Consistent marginals for the spin-3/2 XX chain with single-ion anisotropy

Each site n ∈ ℤ has a spin Sₙ of length 3/2 (ħ = 1), and

H = Σₙ [SˣₙSˣₙ₊₁ + SʸₙSʸₙ₊₁ + 0.25 (Sᶻₙ)²].

Bound the ground-state energy per site, e, by requiring a cluster's density matrix to look translation invariant.

Gaps and percentages come from the printed, rounded numbers.

On S₁…S₄, sharing each term equally among its copies gives

K = (1/3) (Sˣ₁Sˣ₂ + Sʸ₁Sʸ₂ + Sˣ₂Sˣ₃ + Sʸ₂Sʸ₃ + Sˣ₃Sˣ₄ + Sʸ₃Sʸ₄) + (1/16) [(Sᶻ₁)² + (Sᶻ₂)² + (Sᶻ₃)² + (Sᶻ₄)²],

whose translates add up to H. The lowest sectors of K begin at −2.3584 for total Sᶻ = 0 (44 states), −2.284 for ±1 (40) and −2.057 for ±2 (31). So e ≥ −2.3584 (bounds are verified and rounded outwards). Averaged over translations, the true state has the same reduced density matrix (marginal) on S₁S₂S₃ and S₂S₃S₄, and minimizing ⟨K⟩ under that condition raises the bound to −2.3288. To see what matters, each row below requires one more operator to have the same mean on all its copies in the cluster. Each was picked for its gain and simplicity, from up to 13 tried at that step.

operator | copies' means in the previous optimal density matrix | e ≥ | part of the full gain so far
SˣₙSˣₙ₊₁ + SʸₙSʸₙ₊₁ | −2.57, −2.39, −2.57 | −2.3462 | 41%
(Sᶻₙ)² | 0.51, 0.67, 0.67, 0.51 | −2.3288 | 100%

The multipliers of these conditions add terms that cancel between translates. Rounded, they give the certificate

K′ = 0.3 (Sˣ₁Sˣ₂ + Sʸ₁Sʸ₂) + 0.5 (Sˣ₂Sˣ₃ + Sʸ₂Sʸ₃) + 0.2 (Sˣ₃Sˣ₄ + Sʸ₃Sʸ₄) + 0.15 (Sᶻ₂)² + 0.15 (Sᶻ₃)² − 0.05 (Sᶻ₄)².

The lowest sectors of K′ begin at −2.3291 for total Sᶻ = 0, −2.296 for ±1 and −2.174 for ±2. So e ≥ −2.3291. The last row's −2.3288 uses the multipliers before rounding, in a separate certificate.

Matrix-product states of bond dimension χ give e ≤ −2.222 (χ = 2), −2.241 (χ = 4), −2.244 (χ = 8) and −2.245 (χ = 32). The best product state found has −2.070, so the correlation energy is about 0.175. The table's three lower bounds impose no condition, equal means for the terms of H, and equal marginals. The gap from the third to −2.245 is given relative to the correlation energy.

cluster | states | no condition | terms of H | marginals | gap | time
S₁S₂ | 16 | −2.641 | −2.641 | −2.641 | 226% | 0.4 s
S₁S₂S₃ | 64 | −2.385 | −2.373 | −2.373 | 73% | 0.1 s
S₁…S₄ | 256 | −2.3584 | −2.3288 | −2.3288 | 48% | 0.2 s

Hence −2.3288 ≤ e ≤ −2.245. The lower bound comes from the marginals on S₁…S₄, by a separate certificate that is not printed. On S₁…S₄, operators outside H add nothing to the digits of −2.3288.

uncertified mean | optimum on 4 spins | trial state
SˣₙSˣₙ₊₁ + SʸₙSʸₙ₊₁ | −2.486 | −2.408
(Sᶻₙ)² | 0.630 | 0.651

The optimum has entropy under 0.01 bits on S₁…S₄ but 1.70 on S₁S₂S₃, a drop that no translation-invariant state can have.

With coefficient g on O = (Sᶻₙ)², equal marginals within S₁…S₄ and freshly optimized trial states with χ ≤ 16 give:

g | e ≥ | e ≤ | product state | gap | ⟨O⟩ at the optimum | in the trial state
0.125 | −2.410 | −2.328 | −2.158 | 48% | 0.659 | 0.679
0.25 | −2.3288 | −2.244 | −2.070 | 49% | 0.630 | 0.651
0.375 | −2.252 | −2.165 | −1.985 | 48% | 0.604 | 0.624
0.5 | −2.178 | −2.088 | −1.904 | 49% | 0.579 | 0.599
0.75 | −2.039 | −1.944 | −1.750 | 49% | 0.535 | 0.555